Ternary alloy on the cubic lattice of linked octahedra: how to share the energy among clusters

The infinite cubic lattice of linked octahedra consists of the integer points (x, y, z) with exactly two coordinates divisible by 3, with metric R² = x² + y² + z². Each site holds an atom X, Y or Z. An X or Y has the energy −μ, and a pair of them has V, labelled by its symmetry class and species. Z has no energy.

class | R² | example | pairs per site
1 | 1 | (1,0,0) to (2,0,0) | 1/2
2 | 2 | (1,0,0) to (0,1,0) | 2

Bound the ground-state energy per site, E₀, for (V₁_XX, V₁_YY, V₁_XY, V₂_XX, V₂_YY, V₂_XY, μ_X, μ_Y) = (6, 2, −2, 5, 5, 1, 3, 1), (10, 9, −1, 4, 1, 6, 10, 13) and (2, 1, −1, 1, 1, 1, 3, 1).

With θ and P the fractions of sites and of ordered pairs that hold those species, the energy per site is E = (1/2)V₁_XX P₁_XX + (1/2)V₁_YY P₁_YY + V₁_XY P₁_XY + 2V₂_XX P₂_XX + 2V₂_YY P₂_YY + 4V₂_XY P₂_XY − μ_X θ_X − μ_Y θ_Y. If a cluster's energy ε averages to E over its symmetry images, then E₀ ≥ min ε. Equal shares divide each coefficient by the number of such terms in the cluster. Optimized shares, from a linear program, move weight between terms that are congruent under the lattice's symmetries. Consistent marginals also allow differences of congruent products that are not in H, which average to zero too. Every bound is checked exactly on all states. The clusters need not be nested, and a site's letter also stands for its value.

sites | cluster | terms in θ_X, θ_Y, P₁_XX, P₁_YY, P₁_XY, P₂_XX, P₂_YY, P₂_XY | states up to symmetry
4 | a (1,0,0), b (2,0,0), c (0,1,0), d (0,0,1) | 4, 4, 1, 1, 2, 3, 3, 6 | 54
5 | a (0,−1,0), b (1,0,0), c (2,0,0), d (0,1,0), e (0,0,1) | 5, 5, 1, 1, 2, 5, 5, 10 | 162
8 | a (1,0,0), b (2,0,0), c (0,1,0), d (3,1,0), e (0,2,0), f (3,2,0), g (1,3,0), k (2,3,0) | 8, 8, 4, 4, 8, 4, 4, 8 | 873

For (6, 2, −2, 5, 5, 1, 3, 1), take species Y at (0,0,−1), (0,2,0), (0,0,1), (0,1,3); species X at (0,−1,0), (0,1,0), (0,0,2), (0,0,4); otherwise species Z, with periods (3,3,0), (3,0,3), (0,3,3) (12-site cell). Its moments (θ_X, θ_Y, P₁_XX, P₁_YY, P₁_XY, P₂_XX, P₂_YY, P₂_XY) are (1/3, 1/3, 0, 0, 1/3, 0, 0, 1/6), so E₀ ≤ −4/3. The table gives a lowest state of each cluster under equal shares, and its lower bounds. Gaps, in brackets, are relative to the ordering energy (a uniformly random configuration’s energy minus this one’s), 14/9 + 4/3 = 26/9. Consistent marginals gain nothing over optimized shares on these clusters. An entry “same” repeats the bound to its left.

sites | lowest state | equal | optimized
4 | YXZX | −25/12 (26%) | −4/3
5 | XYXXZ | −11/5 (30%) | −4/3
8 | ZZXXZZXY | −3/2 (5.8%) | same

So E₀ = −4/3. On 4 sites equal shares pick YXZX, which, averaged over the cluster's symmetries, gives ⟨bˣ⟩ = 1 but ⟨cˣ⟩ = 1/2 (aˣ is 1 if a holds X, and otherwise 0), although these are congruent.

For (10, 9, −1, 4, 1, 6, 10, 13), take species Z where x + y + 3z ≡ 0 mod 6; species X for 2, 4; otherwise species Y (12-site cell). Its moments are (1/3, 1/2, 0, 0, 1/3, 1/6, 1/2, 0), so E₀ ≤ −47/6. Gaps, in brackets, are relative to the ordering energy, −53/18 + 47/6 = 44/9. Consistent marginals gain nothing over optimized shares on these clusters.

sites | lowest state | equal | optimized
4 | YXYY | −43/4 (60%) | −47/6
5 | YYXYY | −109/10 (63%) | −47/6
8 | ZYXYYZYX | −33/4 (8.5%) | same

So E₀ = −47/6.

For (2, 1, −1, 1, 1, 1, 3, 1), take species X at (0,0,−1), (0,−1,0), (2,0,0), (0,1,0), (0,0,2), (1,0,3); otherwise species Z, with periods (3,3,0), (3,0,3), (0,3,3) (12-site cell). Its moments are (1/2, 0, 0, 0, 0, 1/6, 0, 0), so E₀ ≤ −7/6. Gaps, in brackets, are relative to the ordering energy, −7/18 + 7/6 = 7/9. Consistent marginals gain nothing over optimized shares on these clusters.

sites | lowest state | equal | optimized
4 | ZXXX | −19/12 (54%) | −7/6
5 | XZXXZ | −9/5 (81%) | −7/6
8 | ZXXZZXXZ | −3/2 (43%) | same

So E₀ = −7/6. On 4 sites equal shares pick ZXXX, which gives ⟨aˣ⟩ = 0 but ⟨cˣ⟩ = 1.

The linear programs for the two largest clusters took 0.07 s on 5 sites and 0.2 s on 8 sites.